Bound states of a waveguide link with two leads

· · · A · ↑ ·
B C · D E F ·
G H I J K L ·
M N · · · O →

The lettered columns are 3, 2, 1, 3, 1 and 3 wide, and the rows, from the top, 2, 1, 3 and 3 high. Each arrow continues its row or column to infinity. With hard walls, bound the eigenvalues λₙ of −∇² below the continuum.

Bounds are rounded outwards (lower ones down, upper ones up). Gaps and binding energies come from the printed numbers.

The leads are 3 wide, so the continuum's edge is π²/9 = 1.096623. Hersch's method gives each shared border its own number p, and adds p∫ψ² over that border to the energy on one side and −p∫ψ² on the other, which changes nothing in total. Each piece then separates into intervals with these Robin coefficients at their ends (∞ at walls), and λ₁ is at least the lowest piece's level. The table gives each interval's two coefficients and its ground state, with rounded constants and coordinates measured within the piece, and adds up the exact levels, each rounded down.

piece | x ends: ground state | y ends: ground state | level ≥
A | (∞, ∞): sin(πx/3) | (−0.84, ∞): sinh(0.765(2−y)) | 1.096 − 0.585 = 0.511
B | (∞, −0.14): sin(0.415x) | (−0.88, ∞): sin(0.593(1−y)) | 0.172 + 0.351 = 0.523
C | (0.14, ∞): sin(0.866(2−x)) | (−1.08, ∞): sinh(0.494(1−y)) | 0.749 − 0.244 = 0.505
D | (∞, 0.64): sin(0.757x) | (−0.5, 0.84): sinh(0.268(1−y) + 0.33) | 0.573 − 0.072 = 0.501
E | (−0.64, −0.16): cosh(0.965(1−x) − 0.17) | (−0.47, ∞): sin(1.20(1−y)) | −0.932 + 1.431 = 0.499
F | (0.16, ∞): sin(0.609(3−x)) | (−0.35, 0.77): sin(0.363(1−y) + 0.44) | 0.371 + 0.131 = 0.502
G | (∞, 0.02): sin(0.536x) | (0.14, 0.88): sin(0.461(3−y) + 0.48) | 0.287 + 0.212 = 0.499
H | (−0.02, 0.54): cos(0.427x + 0.047) | (0.37, 1.08): sin(0.559(3−y) + 0.48) | 0.182 + 0.312 = 0.494
I | (−0.54, 0.08): cosh(0.768(1−x) + 0.10) | (∞, ∞): sin(πy/3) | −0.591 + 1.096 = 0.505
J | (−0.08, 0): cosh(0.170(3−x)) | (∞, 0.5): sin(0.725y) | −0.029 + 0.525 = 0.496
K | (0, −0.01): cosh(0.100x) | (∞, 0.47): sin(0.717y) | −0.011 + 0.514 = 0.503
L | (0.01, ∞): sin(0.530(3−x)) | (0.44, 0.35): cos(0.467y − 0.76) | 0.280 + 0.217 = 0.497
M | (∞, 0.08): sin(0.570x) | (∞, −0.14): sin(0.415y) | 0.324 + 0.172 = 0.496
N | (−0.08, ∞): sin(0.731(2−x)) | (∞, −0.37): sinh(0.194y) | 0.534 − 0.038 = 0.496
O | (∞, 0.77): sin(0.783x) | (∞, −0.44): sinh(0.337y) | 0.612 − 0.114 = 0.498

The leads at F and O, with p = −0.77, have π²/9 − 0.77² ≥ 0.503. So λ₁ ≥ 0.494.

Cutting off a lead 1.5 widths down with a Robin wall of coefficient κ leaves a tail that costs at least its threshold minus κ². So λₙ is at least the smaller of that and the cut region's n-th level, which finite elements bound by Lehmann–Goerisch. The same functions, with tails that decay at the rate κ, give upper bounds. Binding is the edge minus the upper bound.

n | κ | lower | upper | binding/edge | gap/binding
1 | 0.7529 | 0.529560 | 0.529571 | 51.7% | 0.0019%
2 | 0.6879 | 0.623178 | 0.623187 | 43.2% | 0.0019%
3 | 0.4027 | 0.934321 | 0.934345 | 14.8% | 0.015%
4 | 0.11 | 1.08448 | 1.08450 | 1.11% | 0.16%

Neumann cuts at the arrows' tails leave level 5 at or above 1.147, so exactly four levels lie below the edge. The maps give the trial probabilities in percent (uncertified), with the sign of ψ, or ± where both signs matter.

n = 1, with under 1% in the leads:
 ·  ·  · <1  ·  ·
 1  1  · <1 <1 <1
36 28  3  3 <1  1
18  9  ·  ·  · <1

n = 2, with 2% in the leads:
  ·   ·   ·  +1   ·   ·
 <1  <1   ·  +6  +2  +6
 −2  −1  <1 +26 +17 +32
 −1  −1   ·   ·   ·  +3

n = 3, with 8% in the leads (rounding makes the sum 101%):
  ·   ·   ·  +3   ·   ·
 <1  <1   ·  +8  <1  −3
 −1  +2  +4 +30  ±1 −22
 −3  −1   ·   ·   · −15

n = 4, with 59% in the leads:
  ·   ·   ·  <1   ·   ·
 <1  <1   ·  <1  <1  −4
 ±1  +3  +1  +2  −1  ±5
 −3  −1   ·   ·   · +20